Barta's rule for the spin-1/2 XXZ model on a graph of six sites and seven bonds

The bonds ⟨ij⟩ are 1–2, 1–3, 2–3, 3–4, 3–5, 3–6, 5–6. H = Σ J [SᵢˣSⱼˣ + SᵢʸSⱼʸ + Δ SᵢᶻSⱼᶻ], in the sector whose total Sᶻ is N below its maximum. Does Barta's rule, that E₀ ≥ min Hψ/ψ for positive ψ, apply to the lowest level E₀ of the sector named? Enclose that level.
  (a) N = 3; J = 8 on 1–2, 5–6 and 4 elsewhere; Δ = 1; even under the site swap (1 2)(5 6), even under the site swap (1 5)(2 6) and odd under ↑ ↔ ↓
  (b) N = 3; J = 4 on 3–4 and 8 elsewhere; Δ = −2; even under the site swap (1 2)(5 6), even under the site swap (1 5)(2 6) and odd under ↑ ↔ ↓
  (c) N = 3; J = 4; Δ = 3; even under the site swap (1 2)(5 6), even under the site swap (1 5)(2 6) and odd under ↑ ↔ ↓

Bounds are rounded outwards (lower ones down, upper ones up). Percentages come from the rounded numbers as printed.

(a) The amplitudes (with their weights) are ψ₁ on ↓↓↓↑↑↑ (4), ψ₂ on ↓↓↑↑↓↑ (8), ψ₃ on ↓↑↓↑↓↑ (4), ψ₄ on ↓↑↓↑↑↓ (4). The weight w counts the configurations that share an amplitude, up to a sign. H is symmetric for the squared norm Σ wψ², and ⟨H⟩ = Σ wψ(Hψ)/Σ wψ². Now
  (Hψ)₁ = ψ₁ + 4ψ₂
  (Hψ)₂ = 2ψ₁ + 3ψ₂ + 2ψ₃ + 2ψ₄
  (Hψ)₃ = 4ψ₂ − 7ψ₃ + 8ψ₄
  (Hψ)₄ = 4ψ₂ + 8ψ₃ − 7ψ₄
The rule needs every off-diagonal element of H to be negative or zero. Around ψ₃ → ψ₂ → ψ₄ → ψ₃ the elements are 4, 2, 8. An odd number are positive, and changing the signs of amplitudes keeps the elements' product. So they cannot all be made negative, and the rule does not apply.

For an upper bound, ψ = (0, 0, 1, −1) has Hψ = (0, 0, −15, 15) and ⟨H⟩ = (−60 − 60)/(4 + 4) = −15. Yet (2, 3, 2, 2) goes to (14, 21, 14, 14), from which the rule would give the false E₀ ≥ 7.

Making every off-diagonal element negative can only lower E₀, as replacing ψ by |ψ| shows, and then the rule holds. That matrix maps (1, 1, 4, 4) to (−3, −15, −64, −64), so E₀ ≥ −16. Completing squares keeps the signs:
  ⟨ψ|H + 15|ψ⟩ = 4(4ψ₁ + ψ₂)² + 8(ψ₂ + 2ψ₃ + 2ψ₄)² + 132ψ₂² ≥ 0,
so E₀ ≥ −15. The bounds meet, so E₀ = −15.

(b) Now
  (Hψ)₁ = −8ψ₁ + 8ψ₂
  (Hψ)₂ = 4ψ₁ + 10ψ₂ + 4ψ₃ + 4ψ₄
  (Hψ)₃ = 8ψ₂ + 8ψ₃ + 8ψ₄
  (Hψ)₄ = 8ψ₂ + 8ψ₃ + 8ψ₄
Around ψ₃ → ψ₂ → ψ₄ → ψ₃ the elements are 8, 4, 8, so again the rule does not apply.

For an upper bound, ψ = (12, −3, 1, 1) has Hψ = (−120, 26, −8, −8) and ⟨H⟩ = (−5760 − 624 − 32 − 32)/(576 + 72 + 4 + 4) = −403/41 ≤ −9.8292. Yet (1, 3, 1, 3) goes to (16, 50, 56, 56), from which the rule would give the false E₀ ≥ 16.

With its off-diagonal elements made negative, H maps (3, 1, 1, 1) to (−32, −10, −8, −8), so E₀ ≥ −32/3 ≥ −10.6667. Better,
  ⟨ψ|H + 10|ψ⟩ = 8(ψ₁ + 4ψ₂)² + 32(ψ₂ + ψ₃ + ψ₄)² + 40ψ₃² + 40ψ₄² ≥ 0,
so E₀ ≥ −10.

Hence −10 ≤ E₀ ≤ −9.8292, a gap of 4.5% of the trial energy's depth below the best unsymmetrized configuration (at −6). Numerically (uncertified) E₀ ≈ −9.8427, so the lower bound has 92% of the slack.

(c) Now
  (Hψ)₁ = ψ₁ + 4ψ₂
  (Hψ)₂ = 2ψ₁ − ψ₂ + 2ψ₃ + 2ψ₄
  (Hψ)₃ = 4ψ₂ − 11ψ₃ + 4ψ₄
  (Hψ)₄ = 4ψ₂ + 4ψ₃ − 11ψ₄
Around ψ₃ → ψ₂ → ψ₄ → ψ₃ the elements are 4, 2, 4, so again the rule does not apply.

For an upper bound, ψ = (0, 0, 1, −1) has Hψ = (0, 0, −15, 15) and ⟨H⟩ = (−60 − 60)/(4 + 4) = −15. Yet (3, 3, 1, 1) goes to (15, 7, 5, 5), from which the rule would give the false E₀ ≥ 7/3.

With its off-diagonal elements made negative, H maps (1, 2, 7, 7) to (−7, −32, −113, −113), so E₀ ≥ −113/7 ≥ −16.1429. Better,
  ⟨ψ|H + 15|ψ⟩ = 4(4ψ₁ + ψ₂)² + 16(ψ₂ + ψ₃ + ψ₄)² + 92ψ₂² ≥ 0,
so E₀ ≥ −15. The bounds meet, so E₀ = −15.